An electron in a hexagonal nanocrystal with 18 facets

In nm, the crystal is cut out by 2x − z ≤ 4, 2x + z ≤ 4 and x + 2z ≤ 4, with their images under rotations by 60° about z. Bound the lowest eigenvalue λ of the continuum −∇² with hard walls, and the confinement energy 38.1λ/m meV for an effective mass of m = 0.1 electron masses.

Bounds are rounded outwards (lower ones down, upper ones up). Gaps, percentages and energies in meV come from the printed bounds.

facet | copies | corners | area | distance from (0, 0, 0) | copies×area/distance
2x − z = 4 | 6 | (0, 0, −4), (2, 2√3/3, 0), (2, −2√3/3, 0) | 4√15/3 | 4√5/5 | 10√3
2x + z = 4 | 6 | (2, −2√3/3, 0), (2, 2√3/3, 0), (4/3, 4√3/9, 4/3), (4/3, −4√3/9, 4/3) | 20√15/27 | 4√5/5 | 50√3/9
x + 2z = 4 | 6 | (4/3, −4√3/9, 4/3), (4/3, 4√3/9, 4/3), (0, 0, 2) | 8√15/27 | 4√5/5 | 20√3/9

The volume is 32√3/3 + 160√3/27 + 64√3/27 = 512√3/27, and a ball of that volume has a lower level (Faber–Krahn), so λ ≥ 2.500. A trial state that is constant on scaled copies of the surface gives λ ≤ π²Σ(area/distance)/(3×volume) ≈ π²×30.792/(3×32.845), at most 3.085.

The section at height z has the area S = 8√3 + 4√3 z + √3 z²/2 for −4 ≤ z ≤ 0, 8√3 − 4√3 z + √3 z²/2 for 0 ≤ z ≤ 4/3 and 32√3 − 32√3 z + 8√3 z² for 4/3 ≤ z ≤ 2. By Faber–Krahn in the plane it costs at least V = (2.4048255…)²π/S, so the lowest level of −f″ + Vf is a lower bound. With each slab's least V, integrate −f″ + Vf = 2.23f downwards from f(2) = 0:

down to z | largest S | V ≥ | −f′/f
1.6 | 2.217 | 8.19 | 3.25
1.2 | 6.790 | 2.67 | 1.51
0.8 | 8.868 | 2.04 | 0.889
0.4 | 11.22 | 1.61 | 0.462
0 | 13.86 | 1.31 | 0.063
−0.4 | 13.86 | 1.31 | −0.316
−0.8 | 11.22 | 1.61 | −0.659
−1.2 | 8.868 | 2.04 | −1.00
−1.6 | 6.790 | 2.67 | −1.36
−2 | 4.988 | 3.64 | −1.71
−2.4 | 3.464 | 5.24 | −1.62
−2.8 | 2.217 | 8.19 | 0.422
−3.2 | 1.247 | 14.5 | 3.18
−3.6 | 0.5543 | 32.7 | 5.48
−4 | 0.1386 | 131 | 11.3

With no node, λ ≥ 2.23. Among states even under x → −x and y → −y, Liu's Crouzeix–Raviart bound (10327 faces) puts the first two levels above 2.47 and 4.41. Given the second, Lehmann–Goerisch turns each Ritz upper bound into a lower one, here with polynomials on 59 tetrahedra:

degree | functions | lower | upper | gap/upper | time
2 | 74 | 2.56 | 2.76 | 7.2% | 20 ms
3 | 254 | 2.6709 | 2.6794 | 0.32% | 40 ms
4 | 608 | 2.6751 | 2.6771 | 0.075% | 90 ms
6 | 2074 | 2.67621 | 2.67654 | 0.012% | 0.5 s

With 2.67621 ≤ λ ≤ 2.67654, the energy is 1019.63 to 1019.77 meV, of which Faber–Krahn proves 93% and the slices 83%. The lowest level that is odd under x → −x lies in [5.5621, 5.5721], by the same method, so it is 1099.3 to 1103.4 meV higher.